5 to 17 fermions held together by a linear potential in two dimensions

N identical fermions move in the two-dimensional continuum at zero total momentum, with H = Σpᵢ²/2m + Σv(rᵢⱼ) over all pairs and v(r) = r. Units are ħ = m = 1. They have two spin states. Bound the bottom E of the spectrum when these hold 3 + 2, 8 + 8 or 16 + 1 particles.

Bounds are rounded outwards (lower ones down, upper ones up), with each boson energy in the summary rounded up. Gaps come from the printed numbers.

Pairs. At zero total momentum H is the sum over pairs of ap² + v with a = 2/N (Hall–Post), so an even pair is above that operator's lowest even level, and an odd pair above its lowest odd one. Even pairs outnumber odd ones by at most Σ(column − row) over the Young diagram whose columns are the spin populations.
Stars. H is also half the sum, over each choice of a central particle, of the others moving independently around it in ap² + v with a = 1/(N − 1) (Lévy-Leblond). They must fill its levels by Pauli's rule. Let Fₙ be the sum of the lowest n states; labels such as 1p count the levels within a partial wave. A spin state with n particles then contributes [(N − n)Fₙ + nFₙ₋₁]/2.
Upper bounds come from determinants of oscillator orbitals, the lowest being exp(−r²/2s), filled in the order x, y, xx, xy, …. With Q quanta, their internal kinetic energy is (Q + (N − 1))/2s, and their potential energy is a sum of Talmi integrals Iₖ, the means of v in the densities r²ᵏ exp(−r²/2s). As v is concave in r², any tangent α + λr² lies above it, and that solvable problem bounds E from the same side (envelope theory).

N = 3 + 2. At a = 2/5 the even and odd levels are at least 1.279 and 2.116. The diagram gives −2, so at least 6 of the 10 pairs are odd, and E ≥ 4 × 1.279 + 6 × 2.116 ≥ 17.81. At a = 1/4 the lowest states are at or above 1.094 (1s) and 1.809 (1p ×2), so E ≥ F₃ + 3 F₂ + F₁ = 1 × 4.712 + 3 × 2.903 + 1 × 1.094 ≥ 14.51. The determinant has Q = 3 and ⟨H⟩ = 3.5/s + (7/2)I₀ + (11/2)I₁ + I₂. At s = 0.552, I₀, I₁, … ≈ 0.9312, 1.397, 1.746, so ⟨H⟩ ≈ 6.34 + 12.69 and E ≤ 19.03. The tangent at r = 1.35 has α ≈ 0.6750 and λ ≈ 0.3704, so E ≤ 10α + 7√(10λ) ≤ 20.23.

N = 8 + 8. At a = 1/8 the even and odd levels are at least 0.868 and 1.436. The diagram gives −48, so at least 84 of the 120 pairs are odd, and E ≥ 36 × 0.868 + 84 × 1.436 ≥ 151.8. At a = 1/15 the lowest states are at or above 0.704 (1s), 1.164 (1p ×2), 1.488 (2s), 1.547 (1d ×2) and 1.821 (2p ×2), so E ≥ 8 F₈ + 8 F₇ = 8 × 11.256 + 8 × 9.435 ≥ 165.5. The determinant has Q = 28 and ⟨H⟩ ≈ 21.5/s + 261.1 √s. At s = 0.3, ⟨H⟩ ≈ 71.7 + 143.0 and E ≤ 214.7. The tangent at r = 1.27 has α ≈ 0.6350 and λ ≈ 0.3937, so E ≤ 120α + 43√(32λ) ≤ 228.9.

N = 16 + 1. At a = 2/17 the even and odd levels are at least 0.851 and 1.407. The diagram gives −119, so on average at least 127.5 of the 136 pairs are odd, and E ≥ 8.5 × 0.851 + 127.5 × 1.407 ≥ 186.6. At a = 1/16 the lowest states are at or above 0.689 (1s), 1.139 (1p ×2), 1.456 (2s), 1.514 (1d ×2), 1.783 (2p ×2), 1.848 (1f ×2), 2.051 (3s), 2.088 (2d ×2), 2.154 (1g ×2) and 2.328 (3p ×2), so E ≥ 0.5 F₁₆ + 8 F₁₅ + 8 F₁ = 0.5 × 27.576 + 8 × 25.248 + 8 × 0.689 ≥ 221.2. The determinant has Q = 45 and ⟨H⟩ ≈ 30.5/s + 341.99 √s. At s = 0.317, ⟨H⟩ ≈ 96.21 + 192.55 and E ≤ 288.8. The tangent at r = 1.51 has α ≈ 0.7550 and λ ≈ 0.3311, so E ≤ 136α + 61√(34λ) ≤ 307.4.

Summary. The first bound puts every pair in the even level. The gap is between the best lower bound and the upper one, relative to the trial state's kinetic energy.
N | no Pauli rule | parity | stars | upper bound | gap
3 + 2 | 12.79 | 17.81 | 14.51 | 19.03 | 19% (parity)
8 + 8 | 104.1 | 151.8 | 165.5 | 214.7 | 69% (stars)
16 + 1 | 115.7 | 186.6 | 221.2 | 288.8 | 70% (stars)
Subtracting the energy of a Gaussian state of as many bosons proves that antisymmetry costs at least 17.81 − 12.85 = 4.96 for N = 5, 165.5 − 104.7 = 60.8 for N = 16 and 221.2 − 116.2 = 105.0 for N = 17.